Ground state of a quantum graph with one independent loop and eight Dirichlet ends

The wires are AB, AC, BD, BG, CE, DF, EH, FG, AO, CO, DO, EO, FO, GO, HO, HO of length 1. On each, the Hamiltonian is −d²/dx². At an end marked O, ψ = 0. At the vertices A to H, ψ is continuous and its outgoing slopes add up to zero. Bound the lowest level λ₁.

Bounds are rounded outwards (lower ones down, upper ones up), and the tabulated energies are rounded up. Gaps come from the printed bounds.

The total length is 16, and every point has two routes to O that share no wire, so rearrangement onto an interval gives λ₁ ≥ π²/256 ≥ 0.0385.

The torsion function w solves −w″ = 1. Its vertex values, named after the vertices, obey Σ(own − neighbour's)/ℓ = Σℓ/2, summed over a vertex's wires, of lengths ℓ:

6A − 2B − 2C = 3
−2A + 6B − 2D − 2G = 3
−2A + 6C − 2E = 3
−2B + 6D − 2F = 3
−2C + 6E − 2H = 3
−2D + 6F − 2G = 3
−2B − 2F + 6G = 3
−2E + 6H = 3

So (A, B, C, D, E, F, G, H) = (405, 528, 348, 420, 300, 393, 420, 213)/226.

wire | ℓ | w, with x from the first end | maximum | ∫w | ∫w²
AB | 1 | 405/226 + 118x/113 − x²/2 | 2.336 at B | 2.1475 | 4.638
AC | 1 | 405/226 + 28x/113 − x²/2 | 1.823 at x = 28/113 | 1.7493 | 3.067
BD | 1 | 264/113 + 5x/226 − x²/2 | 2.3365 at x = 5/226 | 2.1807 | 4.776
BG | 1 | 264/113 + 5x/226 − x²/2 | 2.3365 at x = 5/226 | 2.1807 | 4.776
CE | 1 | 174/113 + 65x/226 − x²/2 | 1.581 at x = 65/226 | 1.5170 | 2.306
DF | 1 | 210/113 + 43x/113 − x²/2 | 1.931 at x = 43/113 | 1.8820 | 3.545
EH | 1 | 150/113 + 13x/113 − x²/2 | 1.334 at x = 13/113 | 1.2183 | 1.498
FG | 1 | 393/226 + 70x/113 − x²/2 | 1.931 at x = 70/113 | 1.8820 | 3.545
AO | 1 | 405/226 − 146x/113 − x²/2 | 1.792 at A | 0.9794 | 1.228
CO | 1 | 174/113 − 235x/226 − x²/2 | 1.540 at C | 0.8532 | 0.927
DO | 1 | 210/113 − 307x/226 − x²/2 | 1.858 at D | 1.0125 | 1.314
EO | 1 | 150/113 − 187x/226 − x²/2 | 1.327 at E | 0.7471 | 0.706
FO | 1 | 393/226 − 140x/113 − x²/2 | 1.739 at F | 0.9528 | 1.161
GO | 1 | 210/113 − 307x/226 − x²/2 | 1.858 at G | 1.0125 | 1.314
HO | 1 | 213/226 − 50x/113 − x²/2 | 0.9425 at H | 0.5546 | 0.383
HO | 1 | 213/226 − 50x/113 − x²/2 | 0.9425 at H | 0.5546 | 0.383

For a positive function, the least value of −w″/w is a lower bound (Barta), so λ₁ ≥ 1/max w ≥ 0.4279. As a trial state, w gives λ₁ ≤ ∫w/∫w² ≈ 21.424/35.567, at most 0.6024.

A bound on λ₂ comes from the trace of the Green function. Between vertices it is the inverse R of the conductance matrix, and 678R has the lower triangle

A: 315
B: 147 385
C: 120 56 304
D: 63 165 24 329
E: 45 21 114 9 297
F: 42 110 16 144 6 322
G: 63 165 24 103 9 144 329
H: 15 7 38 3 99 2 3 259

Setting ψ = 0 at all vertices lowers no level, and reduces Σ1/λₙ by T = Σℓ(Rᵤᵤ + Rᵤᵥ + Rᵥᵥ)/3 = (847 + 739 + 879 + 879 + 715 + 795 + 655 + 795 + 315 + 304 + 329 + 297 + 322 + 329 + 259 + 259)/2034 = 1453/339. It leaves the lowest levels π² and π². So 1/λ₁ ≤ T + 1/π², or λ₁ ≥ 0.2279, and 1/λ₂ ≤ T + 2/π² − 1/0.6024, or λ₂ ≥ 0.353. That fails to clear 0.6024.

Grounding one more vertex (ψ = 0 there) gives a lowest level of at most λ₂. The new torsion function peaks at 13/8 for A, 53/40 for B, 2.070 for C, 1.546 for D, 2.245 for E, 1.794 for F, 1.546 for G and 2.311 for H. With B grounded it has A = 9/10, C = 6/5, D = 6/7, E = 6/5, F = 15/14, G = 6/7, H = 9/10 and peaks on CE, so Barta gives λ₂ ≥ 0.754.

The energy of w is 21.424/35.567 ≈ 0.6024, and its variance is 16/35.567 − 0.6024² ≈ 0.0870. Temple's bound is 0.6024 − 0.0870/(0.754 − 0.6024), so λ₁ ≥ 0.0285, no better than Barta's 0.4279. Each further step solves −v″ = w and replaces w by v. The table gives its energy and variance, and Temple's bound both with λ₂ ≥ 0.754 and with λ₂ ≥ 1.02, which an exact count of levels proves.

step | upper | variance | lower, with 0.754 | with 1.02 | smaller gap/upper | time so far
1 | 0.6024 | 0.0870 | 0.0285 | 0.3940 | 35% | <1 ms
2 | 0.57208 | 0.00492 | 0.5450 | 0.5610 | 1.9% | 3 ms
3 | 0.565751 | 0.0012144 | 0.5592 | 0.5630 | 0.49% | 5 ms
4 | 0.5640111 | 0.0003423 | 0.56220 | 0.56326 | 0.13% | 7 ms

With the bound on λ₂ at 1.81 times the last energy, this converges slowly. On a wire of length ℓ, a solution of energy k² is fixed by its end values, which allows an exact count. The number of levels below k² is Σ⌊kℓ/π⌋ plus the number of negative Gaussian pivots of the vertex matrix with diagonal Σ cot kℓ and off-diagonals −1/sin kℓ.

Here every kℓ is below π, so only the pivots count.

k | pivots, A to H | count
0.7505 | 3.22, 2.55, 2.37, 2.31, 2.29, 2.28, 0.040, 0.023 | 0
0.7506 | 3.22, 2.55, 2.37, 2.31, 2.29, 2.28, 0.038, −0.074 | 1

The count alone gives 0.56325 ≤ λ₁ ≤ 0.56341. The iteration's best lower bound is sharper, so in all 0.56326 ≤ λ₁ ≤ 0.56341.